Lower bounds from smaller clusters, for charges (−1, −2, +3, +1, −1) of masses (5, 2, 1.5, 1.5, 1) in a plane

Five point charges move in a continuous plane, with H = Σ pᵢ²/2mᵢ + Σᵢ<ⱼ qᵢqⱼ/rᵢⱼ and ħ = 1. Particles 1 to 5 have charges −1, −2, +3, +1, −1 and masses 5, 2, 1.5, 1.5, 1. E is the bottom of the spectrum, at zero total momentum. Labels such as 13 name groups of particles. Bound E by splitting H.

Bounds are rounded outwards (lower ones down, upper ones up), with each ν in the sums over pairs rounded down. Gaps, and percentages of them, come from the printed numbers.

If H is split into pieces, E is at least the sum of their ground energies. An attraction −g/r with kinetic energy νk²/2, where the momentum k is conjugate to the separation, has the ground energy −2g²/ν. An isolated pair has ν = 1/mᵢ + 1/mⱼ:
attracting pairs | g | ν | energy alone
13 | 3 | 13/15 | −20.77
14 | 1 | 13/15 | −30/13
23 | 6 | 7/6 | −432/7
24 | 2 | 7/6 | −48/7
35 | 3 | 5/3 | −10.8
45 | 1 | 5/3 | −1.2

Drop the repulsions (12, 15, 25, 34) and divide each particle's kinetic energy equally among its attractions. Rounded down, the pairs get ν₁₃ = ν₁₄ = 0.3222; ν₂₃ = ν₂₄ = 0.4722; ν₃₅ = ν₄₅ = 13/18, so E ≥ −2[9/0.3222 + 1/0.3222 + 36/0.4722 + 4/0.4722 + 9/(13/18) + 1/(13/18)] ≥ −259.19. Better, particle 1 gives all to 13; 2 gives all to 23; 3 gives 0.38 to 13 and 0.62 to 23; 4 gives 0.33 to 14 and 0.67 to 24; 5 gives 0.75 to 35 and 0.25 to 45. Then ν₁₃ = 0.4533; ν₁₄ = 0.22; ν₂₃ = 0.9133; ν₂₄ = 0.4466; ν₃₅ = 0.75; ν₄₅ = 0.25, and E ≥ −2[9/0.4533 + 1/0.22 + 36/0.9133 + 4/0.4466 + 9/0.75 + 1/0.25] ≥ −177.55.

At zero total momentum p₁ can be eliminated, and any combination Σcₙpₙ with cⱼ − cᵢ = 1 (and c₁ = 0) is conjugate to the separation of i and j. A semidefinite program picks
k₁₃ = 0.681p₂ + p₃ + 0.422p₄ + 0.522p₅, ν₁₃ = 0.624
k₁₄ = 0.225p₂ + 0.185p₃ + p₄ + 0.273p₅, ν₁₄ = 0.314
k₂₃ = −0.571p₂ + 0.429p₃ − 0.12p₄ − 0.012p₅, ν₂₃ = 1.077
k₂₄ = −0.252p₂ − 0.11p₃ + 0.748p₄ + 0.039p₅, ν₂₄ = 0.64
k₃₅ = −0.045p₂ − 0.144p₃ + 0.06p₄ + 0.856p₅, ν₃₅ = 1.138
k₄₅ = 0.004p₂ + 0.023p₃ − 0.377p₄ + 0.623p₅, ν₄₅ = 0.436
To three decimals, Σνk² is 0.699p₂² + 0.865p₃² + 0.865p₄² + 1.198p₅² + 0.399p₂·p₃ + 0.399p₂·p₄ + 0.399p₂·p₅ + 0.399p₃·p₄ + 0.399p₃·p₅ + 0.399p₄·p₅, and twice the kinetic energy is 0.7p₂² + 0.867p₃² + 0.867p₄² + 1.2p₅² + 0.4p₂·p₃ + 0.4p₂·p₄ + 0.4p₂·p₅ + 0.4p₃·p₄ + 0.4p₃·p₅ + 0.4p₄·p₅. Unrounded, the latter minus the former is positive semidefinite. So E ≥ −2[9/0.624 + 1/0.314 + 36/1.077 + 4/0.64 + 9/1.138 + 1/0.436] ≥ −134.98.

A triple can also keep part of a repulsion. Each takes a positive part of the kinetic form, which fixes its three ν (rounded here, with their shares of the isolated values; the rest of each is spent in triples that lack that pair). Its energy is at least inf (hφ)/φ for its Hamiltonian h and any φ > 0 (Barta). Here log φ is a polynomial of 255 terms in compactified distances, and Bernstein expansions verify the infimum. With optimized shares:
134: potential −0.45/r₁₃ − 0.73/r₁₄ + 0.72/r₃₄, with ν₁₃ = 0.1397 (16%), ν₁₄ = 0.3414 (39%), ν₃₄ = 0.1243 (9.3%). Its pair 14 alone would have −3.122, and the triple is above −3.174.
234: potential −1.5/r₂₃ − 2/r₂₄ + 2.19/r₃₄, with ν₂₃ = 0.2915 (25%), ν₂₄ = 0.5898 (51%), ν₃₄ = 0.2155 (16%). Its pair 23 alone would have −15.44, and the triple is above −15.649.
123: potential −2.19/r₁₃ − 3.42/r₂₃ + 2/r₁₂, with ν₁₃ = 0.5575 (64%), ν₂₃ = 0.6668 (57%), ν₁₂ = 0.2549 (36%). Its pair 23 alone would have −35.08, and the triple is above −37.555.
135: potential −0.36/r₁₃ − 0.72/r₃₅ + 0.64/r₁₅, with ν₁₃ = 0.1106 (13%), ν₃₅ = 0.3956 (24%), ν₁₅ = 0.1554 (13%). Its pair 35 alone would have −2.621, and the triple is above −2.661.
235: potential −1.08/r₂₃ − 2.16/r₃₅ + 2/r₂₅, with ν₂₃ = 0.2053 (18%), ν₃₅ = 0.7835 (47%), ν₂₅ = 0.4630 (31%). Its pair 35 alone would have −11.91, and the triple is above −12.095.
145: potential −0.27/r₁₄ − 0.77/r₄₅ + 0.36/r₁₅, with ν₁₄ = 0.2252 (26%), ν₄₅ = 0.6919 (42%), ν₁₅ = 0.1454 (12%). Its pair 45 alone would have −1.714, and the triple is above −1.757.
345: potential −0.12/r₃₅ − 0.23/r₄₅ + 0.09/r₃₄, with ν₃₅ = 0.1271 (7.6%), ν₄₅ = 0.2309 (14%), ν₃₄ = 0.0229 (1.7%). Its pair 45 alone would have −0.458, and the triple is above −0.647, by a smaller φ of 71 terms.
No attraction goes to 124 or 245. So E ≥ −3.174 − 15.649 − 37.555 − 2.661 − 12.095 − 1.757 − 0.647 ≥ −73.54.

From above, 300 correlated Gaussians give E ≤ −69.19, in ball arithmetic. Relative to that energy:
pieces | E ≥ | gap | seconds
pairs, equal shares | −259.19 | 275% | –
pairs, tuned shares | −177.55 | 157% | –
pairs, mixed momenta | −134.98 | 95% | 0.06
triples | −73.54 | 6.3% | 530
Thus −73.54 ≤ E ≤ −69.19, from the row for triples. Triples close 93% of the gap that pairs leave.

The rest is uncertified. The triples' own trial energies add up to −72.63, so up to about 21% of their gap comes from bounding them, and the rest from the splitting. With the repulsions dropped, the best triples would give about −130. In the Gaussian state the repulsion is 15.3 (12), 1.61 (15), 3.42 (25) and 5.19 (34), or 39% of the pairs' gap of 65.79. Each triple's mean in that state exceeds its bound. The last column is the loss, relative to |E|, of the best splitting without that triple and its copies.
triple | mean | excess, over all copies | loss without it
134 | −2.681 | 0.493 | 1.5%
234 | −14.773 | 0.876 | 11%
123 | −36.699 | 0.856 | 30%
135 | −2.207 | 0.454 | 1.1%
235 | −11.155 | 0.940 | 11%
145 | −1.251 | 0.506 | 0.52%
345 | −0.425 | 0.222 | under 0.5%

The relaxations' optimal ⟨1/r⟩, beside the Gaussian state's:
pairs | coupling | pairs' optimum | triples' optimum | Gaussians
12 | +2 | dropped | 6.7 | 7.67
13 | −3 | 19.2 | 10 | 10.3
14 | −1 | 12.7 | 4.6 | 2.02
15 | +1 | dropped | 2.2 | 1.61
23 | −6 | 22.3 | 19 | 19.9
24 | −2 | 12.5 | 3.6 | 1.83
25 | +2 | dropped | 3.0 | 1.71
34 | +3 | dropped | 2.3 | 1.73
35 | −3 | 10.5 | 4.2 | 1.82
45 | −1 | 9.17 | 3.9 | 2.46